Moment hierarchy for the transverse-field Ising ferromagnet on the doubly decorated square lattice, J = (−1, −1), h = 2

Spins 1/2 with Pauli matrices X, Y, Z sit on the infinite square lattice with two extra sites in a row on every bond. Its 2D cell has five sites (A, B1 to B4), and B2(−1,0) is B2 shifted by (−1,0) cells. Each cell's six bonds form two symmetry classes:
class 1, J₁ = −1: A–B1, A–B2, A–B3, A–B4 (making four-arm stars)
class 2, J₂ = −1: B1–B2(−1,0), B3–B4(0,−1) (making dimers)
H = Σ J ZᵢZⱼ − h Σ Xᵢ counts each bond once, with h = 2. Bound the ground-state energy per site, e.

Bounds and proved ranges are rounded outwards (lower ends down, upper ends up). Gaps and percentages come from the printed numbers.

Let z₁, z₂ be the means of ⟨ZZ⟩ over each class and x(A), x(B) those of ⟨X⟩ over each letter's sites. Then e = −0.8 z₁ − 0.4 z₂ − 0.4 x(A) − 1.6 x(B). Squares give a first bound. Products are symmetrized, so that anticommuting strings cancel, and a string outside H is bounded by ±1.
Call A site 0 and B1, B2, B3, B4 sites 1 to 4, with T₁ = Z₀Z₁+Z₀Z₂+Z₀Z₃+Z₀Z₄ and T₂ = X₀. For V = −1.17 + 0.15 T₁ + T₂,
  0 ≤ V² = 1.3689 − 0.351 T₁ − 2.34 T₂ + 0.0225 T₁² + 0.3 T₁T₂ + T₂².
On average T₁ = 4z₁, T₂ = x(A), T₁² ≤ 16, T₁T₂ = 0 and T₂² = 1, so −1.404 z₁ − 2.34 x(A) ≥ −2.7289.
Call B1 site 0 and A, B2(−1,0) sites 1 to 2, with T₁ = Z₀Z₁, T₂ = Z₀Z₂ and T₃ = X₀. For V = −1.17 + 0.35 T₁ + 0.25 T₂ + T₃,
  0 ≤ V² = 1.3689 − 0.819 T₁ − 0.585 T₂ − 2.34 T₃ + 0.1225 T₁² + 0.175 T₁T₂ + 0.7 T₁T₃ + 0.0625 T₂² + 0.5 T₂T₃ + T₃².
On average T₁ = z₁, T₂ = z₂, T₃ = x(B), T₁² = 1, T₁T₂ ≤ 1, T₁T₃ = 0, T₂² = 1, T₂T₃ = 0 and T₃² = 1, so −0.819 z₁ − 0.585 z₂ − 2.34 x(B) ≥ −2.7289.
Multiplying by 0.1709 and 0.6838 and adding gives e ≥ −2.3324 + R, with the remainder R = −0.00003 z₁ + 0.00003 z₂ − 0.0001 x(A) + 0.0001 x(B) (rounded away from zero). Since z₁ ≤ 1, z₂ ≥ −1, x(A) ≤ 1 and x(B) ≥ −1, R ≥ −0.00026. So e ≥ −2.3327.

Any state bounds e from above. These repeat a unit along the given cell vectors, perhaps with commuting or disjoint gates on top, so that interval arithmetic can evaluate them on the infinite lattice.
optimized unit | repeated by | e ≤
five unentangled spins | (1,0) (0,1) | −2.0520
five spins with 6 commuting gates exp(−iθSᶻSᶻ), one a bond, in local axes | (1,0) (0,1) | −2.1383
one 15-site cluster | (1,1) (1,−2) | −2.1196
one 10-site cluster joined by two 4-site gates | (1,1) (1,−1) | −2.1529

The matrix ⟨P†Q⟩ over any list of operators is positive semidefinite in every state. A ground state averaged over symmetries keeps its energy, so entries can be equated under translations and 8 point operations, and many vanish or coincide by spin symmetries and time reversal. Optimizing over the remaining entries, or moments, is a semidefinite program, whose dual certificate is verified in interval arithmetic. Lists are centred on A and B1, with 1 included, and reach is the sum of an operator's sites' distances from the centre, in bonds. For example, with A, B1, B2, B3 as sites 0 to 3, the matrix's real part includes
P \ Q | Z₀ | Z₁ | Z₂ | Z₃ | iY₀
Z₀ | 1 | z₁ | z₁ | z₁ | x(A)
Z₁ | z₁ | 1 | ⟨Z₁Z₂⟩ | ⟨Z₁Z₃⟩ | 0
Z₂ | z₁ | ⟨Z₁Z₂⟩ | 1 | ⟨Z₁Z₃⟩ | 0
Z₃ | z₁ | ⟨Z₁Z₃⟩ | ⟨Z₁Z₃⟩ | 1 | 0
iY₀ | x(A) | 0 | 0 | 0 | 1

rung | operators added (how many at each centre) | moments | e ≥ | relative gap to −2.1529 | uncertified z₁, z₂, x(A), x(B) | seconds
1 | X, Y, Z to reach 1 (15+9); H's own bond strings to reach 1 (4+2) | 21 | −2.2084 | 2.6% | 0.42, 0.39, 0.80, 0.88 | <0.1
2 | X, Y, Z to reach 3 (39+39); H's own bond strings to reach 7 (24+18) | 163 | −2.1709 | 0.84% | 0.35, 0.32, 0.82, 0.90 | <0.1
3 | other Pauli strings on bonds to reach 3 (64+48) | 460 | −2.1604 | 0.35% | 0.30, 0.29, 0.84, 0.91 | 0.3
4 | products of spins two steps apart to reach 2 (90+45) | 882 | −2.1595 | 0.31% | 0.30, 0.28, 0.85, 0.92 | 0.9
5 | three-spin products to reach 2 (162+27) | 1185 | −2.1593 | 0.30% | 0.30, 0.28, 0.85, 0.92 | 2
6 | X, Y, Z to reach 7 (195+177); three-spin products to reach 3 (270+135) | 4491 | −2.1566 | 0.17% | 0.28, 0.27, 0.86, 0.93 | 28
Three-spin products live on connected triples.

Starting from rung 5's −2.1593, each group of operators is either dropped or extended by one shell, and the extensions' gains were used to choose rung 6:
operators | e ≥ if dropped | next reach (how many) | moments | e ≥ if extended
X, Y, Z | −2.1647 | 4 (75+57) | 1721 | −2.1573
H's own bond strings | −2.1593 | 9 (36+30) | 1427 | −2.1593
other Pauli strings on bonds | −2.1597 | 5 (96+96) | 1907 | −2.1591
products of spins two steps apart | −2.1595 | 4 (126+126) | 2034 | −2.1592
three-spin products | −2.1595 | 3 (270+135) | 1610 | −2.1592
Dropping X, Y, Z costs most, 0.0054 or 84% of that rung's gap. Of the extensions that were run, that of X, Y, Z gains most, 0.002 or 31% of that rung's gap. Adding other Pauli strings on bonds gained 0.0105 at first, but only 0.0004 of that is lost by dropping them now.

Rung 6 raises the −2.3327 worked out above to −2.1566, with a separate certificate that isn't printed. So −2.1566 ≤ e ≤ −2.1529, which is 0.1009 to 0.1046 below the unentangled state's −2.0520. Quantum Monte Carlo on 980 sites at temperature 1/10 gives an uncertified −2.1564 ± 0.0004. Minimizing and maximizing a mean under rung 5 and e ≤ −2.1529 bounds it too.
symmetry-averaged mean | rung 6, uncertified | best trial state | proved range
z₁ | 0.280 | 0.264 | 0.219 to 0.382
z₂ | 0.265 | 0.249 | 0.188 to 0.374
x(A) | 0.861 | 0.871 | not run
x(B) | 0.926 | 0.933 | 0.873 to 0.951
ZZ on A–B1(1,0) (2 steps) | 0.116 | not run | 0.053 to 0.266
ZZ on A–A(1,0) (3 steps) | 0.062 | not run | −0.026 to 0.318
ZZ on A–B1(0,1) (4 steps) | 0.031 | not run | −0.062 to 0.239
ZZ on A–B1(−1,0) (4 steps) | 0.030 | not run | not run

At other values of h, rung 5 and a state with commuting gates, its repeating unit and angles chosen afresh for each row, give these bounds, beside the rung's uncertified means:
h | e ≥ | e ≤ | relative gap | z₁ | z₂ | x(A) | x(B) | ZZ on A–B1(1,0)
0.5 | −1.2566 | −1.2564 | 0.016% | 0.96 | 0.94 | 0.13 | 0.25 | 0.96
1 | −1.4310 | −1.4278 | 0.22% | 0.81 | 0.76 | 0.32 | 0.51 | 0.81
1.5 | −1.7373 | −1.7171 | 1.2% | 0.52 | 0.48 | 0.64 | 0.78 | 0.44
2.5 | −2.6237 | −2.6136 | 0.39% | 0.22 | 0.21 | 0.91 | 0.95 | 0.08
3 | −3.1020 | −3.0962 | 0.19% | 0.18 | 0.17 | 0.94 | 0.97 | 0.05
4 | −4.0758 | −4.0733 | 0.061% | 0.13 | 0.13 | 0.97 | 0.98 | 0.03